Exactly solvable pieces for the SU(4) Heisenberg model on the stacked Cairo pentagonal lattice, J = (2/3, 1, 1, 1)

SU(4) spins, each with four colours, sit on the infinite stacked Cairo pentagonal lattice (identical layers directly above each other). Its 3D cell has six sites (A1, A2, B1 to B4), and B2(0,−1,0) is B2 shifted by (0,−1,0) cells. Each cell's 16 bonds form four symmetry classes:
class 1, J₁ = 2/3: A1–B1, A1–B2(0,−1,0), A1–B3, A1–B4, A2–B1(1,0,0), A2–B2, A2–B3, A2–B4(1,1,0) (in a layer, making sheets)
class 2, J₂ = 1: B1–B2, B3–B4(1,0,0) (in a layer, making dimers)
class 3, J₃ = 1: A1–A1(0,0,1), A2–A2(0,0,1) (between layers, making chains)
class 4, J₄ = 1: B1–B1(0,0,1), B2–B2(0,0,1), B3–B3(0,0,1), B4–B4(0,0,1) (between layers, making chains)
H = Σ J Pᵢⱼ counts each bond once, and Pᵢⱼ swaps two sites' colours. Bound the ground-state energy per site, e.

Decimal bounds are rounded outwards (lower ones down, upper ones up). Gaps and percentages come from the printed numbers.

Let pₖ be the mean of ⟨P⟩ over class k. The classes have 4/3, 1/3, 1/3 and 2/3 bonds per site, so e = (8/9)p₁ + (1/3)p₂ + (1/3)p₃ + (2/3)p₄. An operator inequality on a small piece, averaged over its symmetry copies, constrains p₁, p₂, p₃ and p₄ in any state. Minimizing e under such constraints gives a lower bound. A piece's sites are numbered as listed. The sum C of all swaps within a set equals Σ (column − row) over the boxes of its Young diagram, which has at most four rows, and subsets' diagrams combine by the Littlewood–Richardson rule. Diagrams are given by row lengths, in the order of the C terms.

Single bonds allow −1 ≤ p₁, p₂, p₃, p₄ ≤ 1, so e ≥ −20/9, with the optimum p = (−1, −1, −1, −1).

Stars.
(a) On the five-arm star {B1, A1, B2, A2(−1,0,0), B1(0,0,1), B1(0,0,−1)}, P₁₂+P₁₃+P₁₄+P₁₅+P₁₆ = C(1…6) − C(2…6) has minimum −3, at [2,2,1,1] [2,2,1] (C = −5, −2) and [3,1³] [3,1,1] (C = −3, 0), and next −2, for example at [3,2,1] [3,2] (C = 0, 2). Its bonds 1–2, 1–4 (class 1), 1–3 (class 2) and 1–5, 1–6 (class 4) give 2p₁ + p₂ + 2p₄ ≥ −3, which the last optimum's −5 violates.
(b) On the six-arm star {A1, B1, B3, B4, A1(0,0,1), A1(0,0,−1), B2(0,−1,0)}, P₁₂+P₁₃+P₁₄+P₁₅+P₁₆+P₁₇ = C(1…7) − C(2…7) has minimum −3, at [2³,1] [2³] (C = −6, −3), [3,2,1,1] [3,2,1] (C = −3, 0) and [4,1³] [4,1,1] (C = 0, 3), and next −2. Its bonds 1–2, 1–3, 1–4, 1–7 (class 1) and 1–5, 1–6 (class 3) give 4p₁ + 2p₃ ≥ −3, which the last optimum's −6 violates.
By p₃ ≥ −1, (a) and (b), e = (2/9)p₃ + (1/3)(2p₁ + p₂ + 2p₄) + (1/18)(4p₁ + 2p₃) ≥ −2/9 − 1 − 1/6 = −25/18, now at p = (−1/4, −1/2, −1, −1).

Complete multipartite pieces gain nothing, as p = (−1/4, −1/2, −1, −1) still satisfies both inequalities kept for these pieces: 2p₁ + p₃ + p₄ ≥ −4, from equal weights on the square {A1, B1(0,0,1), B1, A1(0,0,1)} (opposite corners first); and 2p₂ + 2p₄ ≥ −4, from equal weights on the square {B1, B2(0,0,1), B2, B1(0,0,1)} (opposite corners first).

Trial states give upper bounds.
A group of n sites, antisymmetrized in n colours, has P = −1 inside. Between groups of n and m sites with s colours in common, ⟨P⟩ = s/(nm).
Colour {A1, A1(0,0,−1), A1(0,0,−2)} with 1,2,3, {A2, A2(0,0,−1), A2(0,0,−2)} with 1,2,3, {B1, B1(0,0,1), B2(0,0,1)} with 1,2,4, {B2, B1(0,0,−1), B2(0,0,−1)} with 1,3,4, {B3, B3(0,0,1), B3(0,0,−1)} with 1,2,4 and {B4, B4(0,0,1), B4(0,0,−1)} with 1,3,4, and repeat by (1,0,0), (0,1,0) and (0,0,3). Then p₁ = 2/9, p₂ = (2 × (−1) + 4 × 2/9)/6 = −5/27, p₃ = (4 × (−1) + 2 × 1/3)/6 = −5/9 and p₄ = (6 × (−1) + 4 × 2/9 + 2 × 1/3)/12 = −10/27, so e ≤ −8/27 < −0.2962.
Colour {A1, B4, A1(0,0,−1), B4(0,0,−1)} with 1,2,3,4, {A2, B3, A2(0,0,−1), B3(0,0,−1)} with 1,2,3,4 and {B1, B2, B1(0,0,1), B2(0,0,1)} with 1,2,3,4, and repeat by (1,0,0), (0,1,0) and (0,0,2). Then p₁ = (4 × (−1) + 12 × 1/4)/16 = −1/16, p₂ = (2 × (−1) + 2 × 1/4)/4 = −3/8, p₃ = (2 × (−1) + 2 × 1/4)/4 = −3/8 and p₄ = (4 × (−1) + 4 × 1/4)/8 = −3/8, so e ≤ −5/9 < −0.5555.
Random colours have e = 5/9, and the second state gains 10/9 on that.

Each row keeps the pieces above it, except in the last column. Gaps run from the exact fractions above to the −5/9 of the second state, relative to that gain.
pieces added | inequalities kept for these pieces (the strongest for each left side) | e ≥ | gap | e ≥ from these and single bonds
single bonds | 8 | −2.2223 | 150% | −2.2223
stars | 18 | −1.3889 | 75% | −1.3889
complete multipartite pieces | 2 | −1.3889 | 75% | −2.2223
Of the inequalities kept in all rows together, 16 aren't printed above, as no bound in the table needs them.

So −1.3889 ≤ e ≤ −0.5555. The second state leaves slack 5/8 in p₃ ≥ −1, 7/4 in (a) and 2 in (b). Multiplied by 2/9, 1/3 and 1/18, that is 17%, 70% and 13% of the gap of 5/6. With e ≤ −5/9, single bonds and the lettered inequalities force p₁ ≤ 0.875; p₄ ≤ 0.750.

Varying J₁ alone also uses:
  4p₁ ≥ −3, from equal weights on the four-arm star {A1, B1, B3, B4, B2(0,−1,0)}
The bound is then a broken line:
J₁ | optimal p | e ≥
0 to 1/2 | (0, −1, −1, −1) | −4/3
1/2 to 1 | (−1/4, −1, −1, −3/4) | −7/6 − (1/3)J₁
1 to 2 | (−3/4, −1, 0, −1/4) | −1/2 − J₁